Bose–Hubbard model on the checkerboard lattice at filling 3

Each site of the infinite checkerboard lattice (a square lattice with both diagonals in every second square) holds any number of bosons, n = b†b. A site has 4 square bonds and 2 diagonal bonds.
H = −Σ_square K_ij − ½ Σ_diagonal K_ij + Σ u_i, with K_ij = b_i†b_j + h.c. and u = 30n(n − 1).
Bound e, the lowest energy per site at mean density ⟨n⟩ = 3.

Bounds and percentage ranges are rounded outwards (lower ends down, upper ends up). Gaps and other percentages come from the printed numbers.

Anderson's bound writes H as a sum of overlapping cluster Hamiltonians h, each at least its lowest level. A chemical potential handles the density: replacing u by v = u − 130n shifts e by −390. Each h conserves N = Σ n, so small N can be diagonalized (levels at or near the minimum are rounded down, to certified floors). For the tail of large N, h is bounded by a sum of one-site floors, since ±K_ij ≤ n_i + n_j.
A square bond has h = −K₁₂ + 0.2(v₁ + v₂). On |3, 3⟩, |4, 2⟩, |5, 1⟩, |6, 0⟩ (symmetrized) it is [−84, −2√6, 0, 0; −2√6, −72, −√10, 0; 0, −√10, −36, −√6; 0, 0, −√6, 24]. For N = 0…6 the lowest levels are 0, −27, −52.325, −68.115, −80.934, −85.294, −85.769. For whole n the floor is 6n² − 33n ≥ 9n − 72 on each end, so h ≥ 9N − 144, which is at least −81 from N = 7 on.
A diagonal bond has 1/2 times the h of a square bond.
So e ≥ 390 + 2 × (−85.769) − 42.8845 ≥ 175.577.

For the star of bonds around a site, let h be 0.7u − 103.7n at the centre, plus the mean of 0.26u − 38.5n − 2K over its 4 square neighbours, plus the mean of 0.04u − 6.2n − 0.5K over its 2 diagonal neighbours. For N = 0…24 the lowest levels are 0, −103.712, −165.443, −185.413, −195.397, −205.196, −214.807, −224.208, −230.486, −236.451, −242.108, −247.417, −250.625, −253.735, −256.369, −258.657, −260.71, −262.566, −264.176, −265.423, −266.228, −266.7848, −266.545, −266.023, −265.044, and none is below −263.705 from there to N = 30. For whole n the floor is 21n² − 127.2n ≥ 3n − 201.6 on the centre, 1.95n² − 12.075n ≥ 3n − 29.1 on each of 4 tips and 0.6n² − 3.95n ≥ 3n − 20.1 on each of 2 tips, so h ≥ 3N − 358.2, which is at least −265.2 from N = 31 on. The stars add up to H with u replaced by u − 148.4n, so e ≥ 445.2 − 266.7848 ≥ 178.415.

Trial states bound e from above. The best Gutzwiller product of one-site states that was found has probabilities P(0), P(1), … ≈ <0.001, <0.001, 0.040, 0.921, 0.039, <0.001, … with |⟨b⟩| = 0.72. From its unrounded amplitudes, on-site energy 182.3999 and hopping −2.5918 give e ≤ 179.809. Products of clusters of 2 sites, holding 1/4 of the square bonds, give 179.674. Those of 3 sites, holding 1/3 of the square bonds and 1/3 of the diagonal bonds, give 179.588. Those of 4 sites, holding 1/2 of the square bonds and 1/2 of the diagonal bonds, give 179.434. A pair gas starts from n = 3 everywhere, with energy 180. Exciting a bond to (|4, 2⟩ + |2, 4⟩)/√2 costs Δ = 60, with matrix element τ = 2√6 and √6 on square and diagonal bonds. Let ψ be the square root of a distribution that excites disjoint bonds with weight y² each, y = 0.078 and 0.039. As ψ ≥ 0 and no off-diagonal element of H is positive, other hops can be dropped, and a bond that is excited with probability w adds at most w(Δ − 2τ/y). The monomer–dimer recursion gives w ≥ 0.005804 and 0.001444. With 2 and 1 bonds per site that adds at most −0.856, so e ≤ 179.144.

In the table, a cluster's bonds first have equal weights within a class, each with its share of its ends. Then each u, n and bond gets its own weight. The chemical potential is optimized for every entry. Sectors up to the listed N (lower for a row's smaller clusters) are certified one by one, on symmetric states, which hold the lowest level by Perron–Frobenius. A 4-clique is four mutually bonded sites. Gaps from the reweighted bounds to 179.144 are relative to T = 1.64, the size of the retained hopping energy in the pair gas.
clusters | sites | N ≤ | states in the largest sector | e ≥ (equal) | e ≥ (reweighted) | gap | seconds
bonds | 2, 2 | 24 | 13 | 175.577 | 175.577 | 218% | 0.2
triangles | 3 | 12 | 49 | 176.943 | 176.980 | 132% | 0.2
4-rings + diagonal bonds | 4, 2 | 16 | 145 | 176.983 | 176.990 | 131% | 0.2
4-cliques | 4 | 16 | 145 | 177.578 | 177.578 | 95% | 0.1
stars | 7 | 33 | 115203 | 178.216 | 178.416 | 44% | 360

Once averaged over the lattice's symmetries, a state has the same ⟨n⟩, ⟨u⟩ and ⟨K⟩ throughout each class, and reweighting exploits that. The optimum of the equally weighted stars has these uncertified averages:
part | averages | its best share of the class's u or K
α: 1 site of degree 6 | ⟨n⟩ = 3.00, ⟨u⟩ = 183.17 | 0.70
β: 4 sites of degree 1 | ⟨n⟩ = 3.00, ⟨u⟩ = 181.65 | 0.26
γ: 2 sites of degree 1 | ⟨n⟩ = 3.00, ⟨u⟩ = 180.89 | 0.04
4 square bonds α–β | ⟨K⟩ = 1.75 | 1.00
2 diagonal bonds α–γ | ⟨K⟩ = 1.23 | 1.00
After reweighting, ⟨u⟩ = 182.54 on sites, ⟨K⟩ = 1.71 on square bonds and ⟨K⟩ = 1.42 on diagonal bonds. Leaving the weights of n or of u unoptimized gives 178.249 or 178.216. With all weights free, also making equivalent sites agree on every P(n) up to n = 6 adds nothing visible. At the reweighted optimum (178.416) the 7-site cluster has N = 21. Thus 178.416 ≤ e ≤ 179.144, and the Gutzwiller bound is too high by 40% to 85% of T.

With the hopping scaled by s, using reweighted 4-cliques:
s | e ≥ | Gutzwiller e ≤ | its largest |⟨b⟩|
1/4 | 179.878 | 180.000 | 0
1/2 | 179.471 | 180.000 | 0
3/4 | 178.718 | 180.000 | 0
5/4 | 176.054 | 178.775 | 1.04
3/2 | 174.195 | 177.206 | 1.19
2 | 169.728 | 173.182 | 1.33
As e is concave in s, the true hopping energy at s = 1 is at least (169.728 − 179.144)/1 = −9.416 and at most (179.144 − 179.878)/0.75 < −0.978.